Choosing moments to bound the energy of the cation of 6-vinylfulvene in the Pariser–Parr–Pople model

The neutral parent is C₈H₈, with the SMILES C=CC=C1C=CC=C1. Its eight carbons, numbered in that order, have one π orbital each, and the eight bonds are 1–2–…–8 and 4–8. The Hamiltonian is H = −t Σ hᵢⱼ + U Σ nᵢ↑nᵢ↓ + Σ Vᵢⱼ(nᵢ − 1)(nⱼ − 1), where hᵢⱼ = Σσ (c†ᵢσ cⱼσ + h.c.) hops along a bond. Here t = 2.4 eV and U = 11.13 eV. The geometry is idealized as flat, with bonds of 1.4 Å, regular rings, radial bonds from the rings and 120° angles in the chains; 1–2–3–4 and 2–3–4–8 are trans. The last sum has each pair of atoms once. At r Å apart, Vᵢⱼ is the Mataga–Nishimoto form U/(1 + Ur/14.4) rounded to 0.01 eV, which at the shortest distances gives 5.35 eV at 1.40 Å, 4.05 eV at 2.265 Å and 3.87 eV at 2.425 Å.

E₀ is the lowest energy of this finite lattice model with seven π electrons. Which of 10 families of constraints raise a lower bound on it most?

Bounds are rounded outwards (lower ones down, upper ones up), and in the table of candidates, shares between 1.5% and 2% are rounded down. Unless stated otherwise, gaps and percentages come from the printed numbers.

The Hückel levels are −5.196, −3.537, −1.846, −1.483, 0.391, 3.033, 3.883 and 4.756 eV, so seven free electrons leave an open shell, with one in the orbital at −1.483 eV, at a total of −22.64 eV. With the interaction, the best determinant found gives E₀ ≤ −14.462 eV, and a Lanczos vector of spin 1/2 over 3920 determinants gives E₀ ≤ −16.071 eV. Their difference, 1.609 eV, serves as the correlation energy.

A ground state chosen with total Sᶻ = ½ makes the matrix ⟨A†B⟩ positive semidefinite for A, B in any list of operators, and has ⟨A†(Σnᵢ − 7)⟩ = ⟨A†(Sᶻ − ½)⟩ = 0, so the least ⟨H⟩ under these conditions is a lower bound. The first list has 1, cᵢσ, nᵢ, nᵢ↑nᵢ↓, cᵢ↑cᵢ↓, the spins Sᵢ and their adjoints. There are 388 unknown moments, and the bound is −23.398 eV. No state has the optimal moments found. They make atom 4 empty, single and double with probabilities p₀ = 0.048, p₁ = 0.952 and p₂ = 0.000, for which Cauchy–Schwarz limits √(⟨h₃₄⟩² + ⟨h₄₅⟩² + ⟨h₄₈⟩²) to √(8p₁)(√p₀ + √p₂) = 0.60, yet they have √(1.310² + 0.957² + 0.910²) = 1.86.

At atom 4 the equations of motion are
  [c₄↑, H] = −2.4c₃↑ − 2.4c₅↑ − 2.4c₈↑ + 11.13n₄↓c₄↑ + φc₄↑,
  [n₄↓c₄↑, H] = 11.13n₄↓c₄↑ + φn₄↓c₄↑ − 2.4(n₄↓c₃↑ − S⁻₄c₃↓ + c†₃↓c₄↑c₄↓) − 2.4(n₄↓c₅↑ − S⁻₄c₅↓ + c†₅↓c₄↑c₄↓) − 2.4(n₄↓c₈↑ − S⁻₄c₈↓ + c†₈↓c₄↑c₄↓),
where φ = 5.35(n₃ − 1) + 5.35(n₅ − 1) + 5.35(n₈ − 1) + 4.05(n₆ − 1) + … is the potential of the other atoms.
They suggest some of these 10 candidates, each taken together with adjoints, spin-rotated images and i ↔ j:
- Hubbard operators: nᵢ↓cᵢ↑ on the 8 atoms
- hops: Σσ c†ᵢσ cⱼσ on the 8 bonds
- singlet pairs: cᵢ↑cⱼ↓ − cᵢ↓cⱼ↑ on the 8 bonds
- spin-dressed electrons: Sᶻᵢcⱼ↑ + S⁻ᵢcⱼ↓ on the 8 bonds
- charge-dressed electrons: nᵢcⱼ↑ on the 8 bonds
- spin-3/2 operators: S⁺ᵢcⱼ↓ on the 8 bonds
- exchange operators: Sᵢ·Sⱼ on the 8 bonds
- distant charge dressings: nᵢcₖ↑ on the 9 pairs i, k two bonds apart
- two-site density matrices: ρ ⪰ 0 on the 8 bonds
- three-site density matrices: ρ ⪰ 0 on the 9 connected triples

Each round tries every candidate left. The table gives the share of the remaining gap that it closes, and the best is kept. A row ends when its family is kept. We stop after four rounds. Figures for sets whose bounds aren't printed use unrounded values.

candidate | round 1 | round 2 | round 3 | round 4
Hubbard operators | 61% | 43%
hops | 34% | 14% | 14% | 20%
singlet pairs | 32% | 8% | 1.9% | 1%
spin-dressed electrons | <0.1% | 42% | 25%
charge-dressed electrons | 33% | 20% | 19% | 24%
spin-3/2 operators | <0.1% | 6% | 4% | 4%
exchange operators | 0% | 0.4% | 0% | <0.1%
distant charge dressings | 3% | 2% | 15% | 21%
two-site density matrices | 35% | 0% | 0% | 0%
three-site density matrices | 72%

round | added | moments | largest block | seconds for the kept set | E₀ ≥ | gap/correlation energy
1 | three-site density matrices | 1975 | 23 | 7.9 | −18.158 | 130%
2 | Hubbard operators | 2041 | 23 | 9.7 | −17.262 | 74%
3 | spin-dressed electrons | 2433 | 32 | 15 | −16.970 | 56%
4 | charge-dressed electrons | 3129 | 48 | 23 | −16.756 | 43%

The spin-dressed electrons work together with the three-site density matrices: they raise the bound by under 0.001 eV in round 1, but by 0.867 eV in round 2. Once the three-site density matrices are in, the gain from Hubbard operators falls from 4.458 eV to 0.896 eV. Leaving one family out of the final set multiplies its gap by 1.65 (three-site density matrices), 1.62 (Hubbard operators), 1.41 (spin-dressed electrons) and 1.31 (charge-dressed electrons).

Here are some uncertified moments of the optima found, beside the trial state's.

moment | round 1 | round 2 | round 4 | trial state
⟨n₁⟩ | 0.782 | 0.831 | 0.820 | 0.834
⟨n₂⟩ | 0.916 | 0.926 | 0.936 | 0.971
⟨n₃⟩ | 0.846 | 0.827 | 0.808 | 0.781
⟨n₄⟩ | 0.940 | 0.924 | 0.942 | 1.002
⟨n₅⟩ | 0.869 | 0.867 | 0.864 | 0.812
⟨n₁↑n₁↓⟩ | 0.047 | 0.054 | 0.057 | 0.064
⟨n₂↑n₂↓⟩ | 0.138 | 0.141 | 0.146 | 0.155
⟨n₃↑n₃↓⟩ | 0.093 | 0.107 | 0.098 | 0.088
⟨n₄↑n₄↓⟩ | 0.106 | 0.142 | 0.157 | 0.196
⟨n₅↑n₅↓⟩ | 0.079 | 0.086 | 0.084 | 0.067
⟨h₁₂⟩ | 1.358 | 1.390 | 1.403 | 1.497
⟨h₂₃⟩ | 1.135 | 1.087 | 1.067 | 0.971
⟨h₃₄⟩ | 1.254 | 1.237 | 1.204 | 1.241
⟨h₄₅⟩ | 0.971 | 0.904 | 0.887 | 0.891
⟨h₄₈⟩ | 0.983 | 0.910 | 0.898 | 0.891
⟨S₁·S₂⟩ | −0.315 | −0.342 | −0.340 | −0.399
⟨S₂·S₃⟩ | −0.207 | −0.178 | −0.169 | −0.140
⟨S₃·S₄⟩ | −0.289 | −0.217 | −0.199 | −0.227
⟨S₄·S₅⟩ | −0.236 | −0.158 | −0.135 | −0.115

The mean occupations per one-electron orbital, each rounded on its own, are:

level | round 1 | round 2 | round 4 | trial state
−5.196 | 1.995 | 1.975 | 1.953 | 1.936
−3.537 | 1.972 | 1.926 | 1.915 | 1.908
−1.846 | 1.606 | 1.611 | 1.609 | 1.831
−1.483 | 1.218 | 1.190 | 1.173 | 0.995
0.391 | 0.135 | 0.165 | 0.188 | 0.142
3.033 | 0.049 | 0.042 | 0.061 | 0.074
3.883 | 0.000 | 0.058 | 0.066 | 0.073
4.756 | 0.025 | 0.033 | 0.035 | 0.040

With the multipliers checked in interval arithmetic, the families kept give −16.756 ≤ E₀ ≤ −16.071 eV. For the plain Hubbard model on the same graph, in units of t, here is the bracket with the first list and Hubbard operators, and the share of it that one more family closes. Families that would need 1800 moments or more in the original model are left out.

model | Hubbard, U = 1t | Hubbard, U = 2t | Hubbard, U = 4t
E₀ ≤ | −8.083 | −7.003 | −5.515
E₀ ≥ | −8.273 | −7.504 | −6.498
hops | 0% | 0% | 0%
singlet pairs | 0% | 0% | <0.1%
spin-dressed electrons | 59% | 58% | 55%
charge-dressed electrons | 25% | 18% | 17%
spin-3/2 operators | 5% | 3% | 1%
exchange operators | 0% | 0% | 0%
distant charge dressings | 17% | 12% | 7%
two-site density matrices | 14% | 13% | 20%